He₂³⁺ at a bond length of 8, lowest πg state: bounding the mean square of z from both sides by a moment bootstrap

An electron moves around two fixed nuclei on the z axis: A, of charge 2, at z = −4, and B, of charge 2, at z = 4. Its distances are a from A and b from B. E is the lowest level with angular momentum 1 about the z axis that is odd in z. In atomic units, without the constant Coulomb energy between A and B,
  H = −∇²/2 + V, with V = −2/a − 2/b.
Take it as known from a trial state that E ≤ −0.74202. The trial state's other means are not bounds, however. The task is to bound the mean square of z in the exact state, without a basis set.

Use the prolate spheroidal coordinates λ = (a + b)/8 and μ = (a − b)/8, and let p = λ² − μ², so that λ ≥ 1, −1 ≤ μ ≤ 1 and V = −λ/p. The lowest state is unique and has no nodes beyond those that its symmetry forces, so it is χ times a function of λ and μ that is even in μ, where χ = (x + iy)z. As ∇²χ = 0, ∇²(χf) = χΔf, where Δf = ∇²f + 2∇χ·∇f/χ. Then
  |∇λ|² = (λ² − 1)/(16p), |∇μ|² = (1 − μ²)/(16p), ∇λ·∇μ = 0, Δλ = 3λ/(8p) − 1/(8λp), Δμ = 1/(8μp) − 3μ/(8p).
The quantity to bound is the mean of O = 16λ²μ². In the trial state, which comes from a large variational calculation, this mean is about 16.3 (computed).

Let ψ be the lowest state, ⟨X⟩ the mean of X with weight |ψ|², and g = ∇ ln(ψ/χ). For any function f, ⟨f(H − E)⟩ = 0, which after integrating by parts reads
  ⟨f|g|²/2 + f(V − E) − Δf/4⟩ = 0.
For any vector field Y, integrating by parts gives
  ⟨Y·g + div Y/2⟩ = 0,
where div includes the weight |χ|², so that div(h∇v) = ∇h·∇v + hΔv. Here Y and ∇f must stay bounded near the charges, have no jumps, and grow at most like a power, so that no boundary term is left. The bootstrap keeps a few of these identities, forgets that they come from a wave function, and allows any probability distribution of the configuration and of g that satisfies them. The bound is the most extreme mean of any allowed distribution. An identity that this distribution already satisfies can't improve it alone. One that it violates may not either, if other distributions tie with it. To prove a bound, add the identities with multipliers, so that f and Y become sums. Completing the square in g gives
  ⟨f(V − E) − Δf/4 + div Y/2 − |Y|²/(2f)⟩ ≤ 0, provided that f ≥ 0.
As f ≥ 0, this stays true with E raised to −0.74202. Call the function in these brackets U. Then if O + U ≥ C everywhere, ⟨O⟩ ≥ C, and if O − U ≤ C everywhere, ⟨O⟩ ≤ C. “Proved” means that this was verified rigorously for all configurations by Bernstein subdivision. Proved bounds are rounded outwards. Limits are for ε → 0⁺, and a vanishing probability can still add to a mean that is large there. The distributions are rounded, so they meet even the kept identities only to within about 3% of their terms.

Each round scans a list of 26 simple identities for single additions, taking each f with its matching Y. It also looks for groups, by adding all the identities up to some degree and, if they gain, dropping the least useful in turn. It sets aside additions that gain too little, are numerically doubtful, or would bring more than 6 new identities or 14 in all. Of the rest it keeps the one with the largest estimate of ln(old gap/new gap)/(n + 1), even if another has a better bound. Here n is the number of identities added, and the gap is to the trial state's mean of O. Any other additions shown are picked afterwards, and only if their bounds are worse and don't nearly tie. The tests on the distributions also come afterwards, and play no part in the choice.

First the lower bound. Start with (1) and (2):
  (1) f = 1: ⟨|g|²⟩/2 − ⟨λ/p⟩ − E = 0.
  (2) Y = ∇λ: ⟨∇λ·g⟩ + 3⟨λ/p⟩/16 − ⟨1/(λp)⟩/16 = 0.
These alone give nothing beyond the range of O itself (computed).

Round 1. Some of the candidate identities:
  (3) Y = μ∇μ: ⟨μ∇μ·g⟩ + 3⟨1/p⟩/32 − 7⟨μ²/p⟩/32 = 0.
  (4) f = λ: ⟨λ|g|²⟩/2 + ⟨1/(λp)⟩/32 − 3⟨λ/p⟩/32 − ⟨λ²/p⟩ − E⟨λ⟩ = 0.
  (5) Y = λμ∇μ: ⟨λμ∇μ·g⟩ + 3⟨λ/p⟩/32 − 7⟨λμ²/p⟩/32 = 0.
  (6) f = λ²: ⟨λ²|g|²⟩/2 + 3⟨1/p⟩/32 − 7⟨λ²/p⟩/32 − ⟨λ³/p⟩ − E⟨λ²⟩ = 0.
  (7) Y = λ²∇λ: ⟨λ²∇λ·g⟩ + ⟨λ³/p⟩/4 − ⟨λ/p⟩/8 = 0.
Adding identities to those kept so far would give (computed):
  (3) and (4): ⟨O⟩ ≥ 10.6
  (5): no gain (meaning under about 1% of what is left to gain)
  (6) and (7): ⟨O⟩ ≥ 3.0
Keep (3) and (4). Leaving one of them out would give, for example (computed):
  (3) alone: ⟨O⟩ ≥ 1.4
  (4) alone: ⟨O⟩ ≥ 2.1
With f = 181 + 30λ and Y = 1150∇λ − 600μ∇μ, ⟨O⟩ ≥ 10.4 is proved.
The allowed distribution with the smallest ⟨O⟩ is about this one (computed), which no wave function has:
  probability 0.71 at λ = 1.191, μ = 0.81 (1.5 from B), with g = −5.31∇λ + 2.24∇μ
  probability 0.29 at λ = 1.7, μ = 0 (in the midplane), with g = −4.96∇λ

Round 2. Some of the candidate identities, tested on this distribution with E = −0.74202:
  (5) as above.
    Here the left side is 0.043 + 0.120 − 0.159 ≈ 0.004.
  (8) Y = λ∇λ: ⟨λ∇λ·g⟩ + 7⟨λ²/p⟩/32 − 3⟨1/p⟩/32 = 0.
    Here the left side is −0.254 + 0.352 − 0.097 ≈ 0.001.
  (9) Y = μ²∇λ: ⟨μ²∇λ·g⟩ + 3⟨λμ²/p⟩/16 − ⟨μ²/(λp)⟩/16 = 0.
    Here the left side is −0.085 + 0.136 − 0.032 ≈ 0.019.
  (10) Y = λμ²∇λ: ⟨λμ²∇λ·g⟩ + 7⟨λ²μ²/p⟩/32 − 3⟨μ²/p⟩/32 = 0.
    Here the left side is −0.101 + 0.190 − 0.057 ≈ 0.032.
Adding identities to those kept so far would give (computed):
  (5): ⟨O⟩ ≥ 12.3
  (8): ⟨O⟩ ≥ 11.7
  (9): ⟨O⟩ ≥ 13.3
  (10): ⟨O⟩ ≥ 13.8
Keep (10). With f = 164 + 14λ and Y = (887 + 115λμ²)∇λ − 470μ∇μ, ⟨O⟩ ≥ 13.7 is proved.
The allowed distribution with the smallest ⟨O⟩ is left out, because once rounded it would make an addition that gains look useless.

Round 3. Some of the candidate identities:
  (11) f = μ²: ⟨μ²|g|²⟩/2 − 3⟨1/p⟩/32 + 7⟨μ²/p⟩/32 − ⟨λμ²/p⟩ − E⟨μ²⟩ = 0.
  (12) Y = λμ⁴∇λ: ⟨λμ⁴∇λ·g⟩ + 7⟨λ²μ⁴/p⟩/32 − 3⟨μ⁴/p⟩/32 = 0.
Adding identities to those kept so far would give (computed):
  (9) and (11): ⟨O⟩ ≥ 13.92
  (5): ⟨O⟩ ≥ 13.95
  (6) and (7): no gain
  (8): ⟨O⟩ ≥ 13.85
  (12): ⟨O⟩ ≥ 14.34
Keep (12). With f = 137 + 13λ and Y = (720 + 210λμ² − 100λμ⁴)∇λ − 380μ∇μ, ⟨O⟩ ≥ 14.25 is proved.
One more round was tried, but did not end in a better proved bound.

Now the upper bound. Start with (1) and (2).
No bound is found with these alone, so the search first adds (13) and (14):
  (13) f = λ³: ⟨λ³|g|²⟩/2 + 3⟨λ/p⟩/16 − 3⟨λ³/p⟩/8 − ⟨λ⁴/p⟩ − E⟨λ³⟩ = 0.
  (14) Y = λ³∇λ: ⟨λ³∇λ·g⟩ + 9⟨λ⁴/p⟩/32 − 5⟨λ²/p⟩/32 = 0.
With f = 17λ³ − 16 and Y = (50λ³ − 10)∇λ, ⟨O⟩ ≤ 48 is proved.

Round 1. Some of the candidate identities:
  (15) Y = λ²μ∇μ: ⟨λ²μ∇μ·g⟩ + 3⟨λ²/p⟩/32 − 7⟨λ²μ²/p⟩/32 = 0.
Adding identities to those kept so far would give (computed):
  (8): ⟨O⟩ ≤ 45
  (5): ⟨O⟩ ≤ 22
  (3): ⟨O⟩ ≤ 25
  (15): ⟨O⟩ ≤ 21
  (4) and (8): ⟨O⟩ ≤ 42
Keep (15). With f = 32.7 + 20.2λ³ and Y = (200 + 80λ³)∇λ − 200λ²μ∇μ, ⟨O⟩ ≤ 21.3 is proved.
The allowed distribution with the largest ⟨O⟩ is about this one (computed), which no wave function has:
  probability 0.859 at λ = 1.326, μ = 0.81 (2.1 from B), with g = −4.84∇λ + 3.57∇μ
  probability 0.083 at λ = 1, μ = 0.84 (between A and B, 0.64 from B), with g = −5.29∇λ + 3.18∇μ
  probability 0.058 at λ = 2.15, μ = 1 (on the axis, 4.6 from B), with g = −4.26∇λ + 3.96∇μ

Round 2. Some of the candidate identities, tested on this distribution with E = −0.74202:
  (9) as above.
    Here the left side is −0.133 + 0.171 − 0.037 ≈ 0.001.
  (7) as above.
    Here the left side is −0.386 + 0.565 − 0.169 ≈ 0.010.
  (3) as above.
    Here the left side is 0.062 + 0.101 − 0.159 ≈ 0.004.
  (16) f = λ²μ²: ⟨λ²μ²|g|²⟩/2 − 3⟨λ²/p⟩/32 + 3⟨μ²/p⟩/32 − ⟨λ³μ²/p⟩ − E⟨λ²μ²⟩ = 0.
    Here the left side is 0.79 − 0.16 + 0.07 − 1.55 + 0.98 ≈ 0.13.
  (17) Y = λ²μ²∇λ: ⟨λ²μ²∇λ·g⟩ + ⟨λ³μ²/p⟩/4 − ⟨λμ²/p⟩/8 = 0.
    Here the left side is −0.278 + 0.388 − 0.114 ≈ −0.004.
Adding identities to those kept so far would give (computed):
  (9): no gain
  (7): no gain
  (3): ⟨O⟩ ≤ 21.2
  (16) and (17): ⟨O⟩ ≤ 17.9
Keep (16) and (17). Leaving one of them out would give, for example (computed):
  (16) alone: ⟨O⟩ ≤ 19.9
  (17) alone: ⟨O⟩ ≤ 20.9
With f = 2.4 + 15.6λ³ + 36λ²μ² and Y = (80 + 76λ³ + 130λ²μ²)∇λ − 170λ²μ∇μ, ⟨O⟩ ≤ 18 is proved.
The allowed distribution with the largest ⟨O⟩ is about this one (computed), which no wave function has:
  probability 0.84 at λ = 1.27, μ = 0.71 (2.2 from B), with g = −5.37∇λ + 3.06∇μ
  probability 0.16 at λ = 1.67, μ = 1 (on the axis, 2.7 from B), with g = −4.54∇λ + 2.7∇μ
  probability 0.53ε at λ = 1 + ε, μ = 1 (at B), with g = −5.3∇λ + 3.15∇μ
  probability 0.073ε³ at λ = 1/ε + 1, μ = 1 (far away, on the axis, on the side of B), with g = −4.87∇λ

Round 3. Some of the candidate identities, tested on this distribution with E = −0.74202:
  (9) as above.
    Here the left side is −0.124 + 0.169 − 0.039 ≈ 0.006.
  (8) as above.
    Here the left side is −0.274 + 0.380 − 0.104 ≈ 0.002.
Adding identities to those kept so far would give (computed):
  (9): ⟨O⟩ ≤ 17.32
  (8): ⟨O⟩ ≤ 17.82
Keep (9). With f = 45 + 7.6λ³ + 44.4λ²μ² and Y = (177 + 180μ² + 37λ³ + 160λ²μ²)∇λ − 234λ²μ∇μ, ⟨O⟩ ≤ 17.35 is proved.
The allowed distribution with the largest ⟨O⟩ is left out, because once rounded it would make an addition that gains look useless.

Round 4. Some of the candidate identities:
  (18) Y = λμ³∇μ: ⟨λμ³∇μ·g⟩ + 5⟨λμ²/p⟩/32 − 9⟨λμ⁴/p⟩/32 = 0.
Adding identities to those kept so far would give (computed):
  (6) and (7): ⟨O⟩ ≤ 16.98
  (3): ⟨O⟩ ≤ 17.21
  (4) and (8): ⟨O⟩ ≤ 17.03
  (18): ⟨O⟩ ≤ 16.90
Keep (18). With f = 32.3 + 3.7λ³ + 66.6λ²μ² and Y = (148 + 140μ² + 18λ³ + 270λ²μ²)∇λ + (−177λ²μ − 80λμ³)∇μ, ⟨O⟩ ≤ 16.92 is proved.

Together, 14.25 ≤ ⟨O⟩ ≤ 16.92.